The monomer–dimer gas on the triangular lattice

The infinite triangular lattice has a site at each integer (r₁,r₂). Bonds join sites that differ by (1,0), (0,1) or (1,−1). Dimers cover bonds, no two sharing a site, with activity z = 1. Bound the pressure p = lim (ln Z)/N per site.

Bounds are rounded outwards (lower ones down, upper ones up). Gaps and percentages come from the printed numbers.

By Heilmann–Lieb the matching polynomial's roots are real, with squares x ≤ 4(6 − 1) = 20. So p is the mean of g(x) = ½ ln(1 + x), whose derivatives alternate in sign. By Godsil, ⟨xᵏ⟩ counts closed walks of length 2k on the tree of self-avoiding paths.

From any site, the paths of 1, 2, … steps number 6, 30, 138, 618, 2730, and the closed walks of 2, 4, … steps 6, 6² + 6×5 = 66, 6³ + 2×6×30 + 6×5² + 138 = 864, then 12282 and 183156.
With two rings of 3 bonds per cell, the mean first departs from that on the tree of all non-reversing paths at k = 3: 876 − 6×2 = 864.

For k = 0, 1, …, the moments mₖ = ⟨xᵏ⟩ begin 1, 6, 66, 864, 12282, 183156, 2818032, 44321976. The means of (20 − x)xᵏ begin 14, 54, 456, 4998, 62484, 845088.

A Gauss, Radau or Lobatto rule replaces the spectrum by a few weighted nodes with the same moments up to order K, fixing none, one or both ends of x's range as nodes. The others are the roots of a polynomial that is orthogonal under the weight which vanishes at those ends. The rule integrates a Hermite interpolant of g, whose remainder has one sign, so rules with a node at 0 give lower bounds and the others upper bounds.
K = 1: Lobatto gives (7/10) g(0) + (3/10) g(20), so p ≥ 0.456.
   Gauss gives g(6), so p ≤ 0.973.
K = 2: Radau gives (5/11) g(0) + (6/11) g(11), so p ≥ 0.677.
   Radau gives (98/113) g(27/7) + (15/113) g(20) ≈ 0.6853 + 0.2021, so p ≤ 0.888.
K = 3: Lobatto gives (289/760) g(0) + 0.5534 g(76/9) + (69/1040) g(20) ≈ 0 + 0.621 + 0.101, so p ≥ 0.722.
   Gauss, from the roots of 5x² − 78x + 138, gives 0.6561 g((39 − √831)/5) + 0.3439 g((39 + √831)/5) ≈ 0.364 + 0.461, so p ≤ 0.825.
K = 4: Radau, from the roots of 23x² − 463x + 1781, gives (521/1781) g(0) + 0.46843 g(5.179) + 0.23904 g(14.95) ≈ 0 + 0.4265 + 0.3310, so p ≥ 0.757.
   Radau, from the roots of 289x² − 3779x + 5163, gives 0.5833 g(1.550) + 0.3821 g(11.53) + 0.03459 g(20) ≈ 0.273 + 0.483 + 0.053, so p ≤ 0.809.
K = 5: Lobatto, from the roots of 1721x² − 30418x + 97575, gives 0.2604 g(0) + 0.44057 g(4.2112) + 0.28075 g(13.463) + 0.01824 g(20) ≈ 0 + 0.3636 + 0.3750 + 0.0278, so p ≥ 0.766.
   Gauss, from the roots of 521x³ − 12836x² + 76973x − 64806, gives 0.4759 g(1.003) + 0.3469 g(7.867) + 0.1772 g(15.77) ≈ 0.1653 + 0.3785 + 0.2498, so p ≤ 0.794.
K = 6: Radau, from the roots of 10801x³ − 314625x² + 2572442x − 5100509, gives 0.2155 g(0) + 0.37979 g(2.9227) + 0.26733 g(9.9218) + 0.1374 g(16.28) ≈ 0 + 0.2595 + 0.3196 + 0.1958, so p ≥ 0.774.
   Radau, from the roots of 254127x³ − 5651345x² + 29573194x − 20718993, gives 0.4351 g(0.8262) + 0.3399 g(6.714) + 0.2154 g(14.70) + 0.009606 g(20) ≈ 0.131 + 0.347 + 0.297 + 0.015, so p ≤ 0.790.

Gaps are relative to the last row's midpoint, p ≈ 0.782, and K = 9 is skipped.
K | p ≥ | p ≤ | gap/p
6 | 0.774 | 0.790 | 2.0%
7 | 0.7771 | 0.7853 | 1.0%
8 | 0.7795 | 0.7841 | 0.59%
10 | 0.7809 | 0.7824 | 0.19%
11 | 0.78114 | 0.78198 | 0.11%
These rules and 11 exact moments took 0.9 s. The Mayer series begins 3 − 33/2 + 144 − 6141/4 ≈ −1405, with growing terms. At K = 8, knowing only x ≤ 40 gives p ≤ 0.7847, and having no ceiling p ≤ 0.7853, which multiply the gap by 1.1 and 1.3.

The covered share of the sites is ρ = ⟨zx/(1 + zx)⟩. Its derivatives in x alternate too, and the rules without the top node are Padé approximants. These are the first few.
ρ ≤ 6z/(1 + 6z) ≤ 0.8572
ρ ≥ 6z/(1 + 11z) = 0.5000
ρ ≤ (30z + 138z²)/(5 + 78z + 138z²) ≤ 0.7602
ρ ≥ (138z + 1260z²)/(23 + 463z + 1781z²) ≥ 0.6166
ρ ≤ (3126z + 42630z² + 64806z³)/(521 + 12836z + 76973z² + 64806z³) ≤ 0.7127
K = 11 gives 0.6758 ≤ ρ ≤ 0.6806. The Bethe approximation, which ignores rings, gives p ≈ 0.7850, and that lies 0.39% of p above the upper bound. As z → ∞, the upper rule for ½⟨ln x⟩ puts the entropy of close-packed dimers at most 0.5190 per site, where the Brègman–Kahn–Lovász bound ln(6!)/12 is 0.5483.